Gap of a valence-bond solid of spins 3/2 and 1

An infinite chain repeats the sites A, B, C, D, E, of spins 3/2, 1, 1, 1, 3/2. H = Σhᵢ has P(5/2) on AB, P(2) on BC, P(2) on CD, P(5/2) on DE and P(2) + (1/2)P(3) on EA, where P(J) projects two neighbours on total spin J. Bound the bulk gap Δ.

All bounds are rounded outwards (lower ones down, upper ones up). The percentage width comes from the printed bounds, as does the percentage after “at least”, which is rounded down.

The ground state Ω has n = 1, 1, 1, 1, 2 spin-½ singlets on AB, BC, CD, DE, EA, which caps J at 3/2, 1, 1, 3/2, 1, and is unique by the AKLT argument. With x = Sᵢ·Sᵢ₊₁:
AB, DE: J = 1/2, 3/2, 5/2 has x = −5/2, −1, 3/2, so h = (2x + 5)(x + 1)/20
BC, CD: J = 0, 1, 2 has x = −2, −1, 1, so h = (x + 2)(x + 1)/6
EA: J = 0, 1, 2, 3 has x = −15/4, −11/4, −3/4, 9/4, so h = −(4x + 15)(4x + 11)(12x − 31)/3840

Upper bounds. The single mode ΣuᵢSᵢᶻΩ is orthogonal to Ω. Sᵢᶻ raises a bond's total spin J by at most 1, so the bond costs K|uᵢ − uᵢ₊₁|², with K the product of the top J's probability, the mean squared matrix element and the first penalty. Correlations are ⟨SᵢᶻSⱼᶻ⟩ = (Sᵢ+1)(Sⱼ+1)/3 times −n/(n+2) for each bond between.
bond | J: probability | squared element | K | −n/(n+2)
AB | 1/2: 4/9, 3/2: 5/9 | 3/2 → 5/2: 3/10 | 1/6 | −1/3
BC | 0: 1/3, 1: 2/3 | 1 → 2: 5/18 | 5/27 | −1/3
CD | 0: 1/3, 1: 2/3 | 1 → 2: 5/18 | 5/27 | −1/3
DE | 1/2: 4/9, 3/2: 5/9 | 3/2 → 5/2: 3/10 | 1/6 | −1/3
EA | 0: 3/8, 1: 5/8 | 1 → 2: 2/3 | 5/12 | −1/2
For uᵢ = (−1)ⁱ a cell has energy 121/27 and squared norm 6728/483, so Δ ≤ 0.322. Multiplying uᵢ by 1, 2, 0, 2, 1 on A, B, C, D, E changes these to 166/27 and 9374/483, so Δ ≤ 0.317. Optimizing a plane wave that alters Ω's matrix-product tensors on 1, 2, 3, 4 sites (13, 42, 124, 372 parameters, 0.4 s) gives Δ ≤ 0.317, 0.2919, 0.29075, 0.29064 at a phase per cell of π. On 3 sites, waves with Sᶻ = 0, 1, 2 give 0.29075, 0.29075, 0.551.

On three sites the penalized spins of the two bonds overlap by 6j symbols. The lowest sectors of h₁ + h₂ with several states in which both bonds can be penalized:
sites | total spin | bond spins | overlaps | least nonzero level
ABC | 3/2 | 5/2 × 2 | [[√5/10]] | 20E² − 40E + 19 = 0, E = (10 − √5)/10
ABC | 5/2 | 5/2 × 2 | [[√30/10]] | 10E² − 20E + 7 = 0, E = (10 − √30)/10
BCD | 1 | 2 × 2 | [[1/6]] | 5/6
BCD | 2 | 2 × 2 | [[1/2]] | 1/2
DEA | 1 | 5/2 × 2 | [[√5/10]] | 20E² − 40E + 19 = 0, E = (10 − √5)/10
DEA | 2 | 5/2 × 2,3 | [[√35/10,√2/10]] | 200E³ − 500E² + 328E − 63 = 0, E = 0.3690
DEA | 3 | 5/2 × 2,3 | [[2√5/5,√5/5]] | 10E² − 25E + 11 = 0, E = (25 − √185)/20
CDE has the same least levels as ABC.
EAB has the same least levels as DEA.
Over all sectors, listed or not, the nonzero levels are at least 0.4522 on ABC and CDE; 1/2 on BCD; 0.3689 on DEA and EAB. As H² ≥ Σ(hᵢ + hᵢ₊₁)² − Σhᵢ², and h² is at most its largest weight times h, H² ≥ γH holds with γ, set by EA, equal to 0.3689 + 0.3689 − 1, which is not positive.

Lower bounds. Let εₘ be the least nonzero level of m consecutive terms with open ends. Terms more than 1 apart commute, so their products are ≥ 0, and ‖h‖ ≤ 1. Squaring the block and adding its translates, as Knabe did, then gives Δ ≥ (mεₘ − 1)/(m − 1). Gosset and Mozgunov's weights j(m + 1 − j) on the terms give (28/27)(ε₆ − 3/28) at m = 6. More flexibly, a semidefinite program makes Σᵢⱼhᵢhⱼ/(m − |i − j|) − γΣhᵢ/m + Y⊗1 − 1⊗Y ≥ 0 on the block, where Y acts on the excited states of m − 1 terms, within each total spin. Over all translates Y cancels and only distant products are missing, so H² ≥ γH and Δ ≥ γ.
m | largest matrix | εₘ ≥ | its total spin and sites | Knabe | Gosset–Mozgunov | unknowns in Y | γ | seconds
2 | 3 | 0.3689 | 2, DEA | none | none | 6 | fails (≈ −0.13) | 0.03
3 | 8 | 0.3324 | 1, DEAB | none | 0.045 | 49 | 0.229 | 0.1
4 | 21 | 0.3204 | 2, CDEAB | 0.0938 | 0.143 | 382 | 0.2871 | 0.3
5 | 66 | 0.3202 | 2, BCDEAB | 0.150 | 0.193 | 3099 | 0.29001 | 8
6 | 220 | 0.3160 | 5/2, ABCDEAB | 0.1792 | 0.216 | – | not run | 0.6

What mattered at m = 4. Each version of that inequality is limited by a worst block state (uncertified), whose products at distance 0, 1, … add up to about the best γ, in units of its energy. With Y = 0 it has 15, 35, 35, 15% of its energy on successive terms (averaged over degenerate states), whereas Y forces equal shares, on average over where the block starts.
version | % of its energy in the leading parts of h | products by distance | γ
Y = 0 | EA(2): 40, AB(5/2): 24, DE(5/2): 24, BC(2): 5, the rest: 7 | 0.989, −0.937, 0.082, 0.001 | 0.134
no products beyond distance 1 | EA(2): 28.1, AB(5/2): 22.3, DE(5/2): 22.3, BC(2): 13.1, the rest: 14.2 | 0.995, −0.894 | 0.101
full | EA(2): 28, AB(5/2): 22, DE(5/2): 22, BC(2): 14, the rest: 14 | 0.998, −0.789, 0.076, 0.002 | 0.2871

So 0.29001 ≤ Δ ≤ 0.29064, a width of 0.22% of the upper bound. The bound from the best explicit u above is too high by at least 9.0%.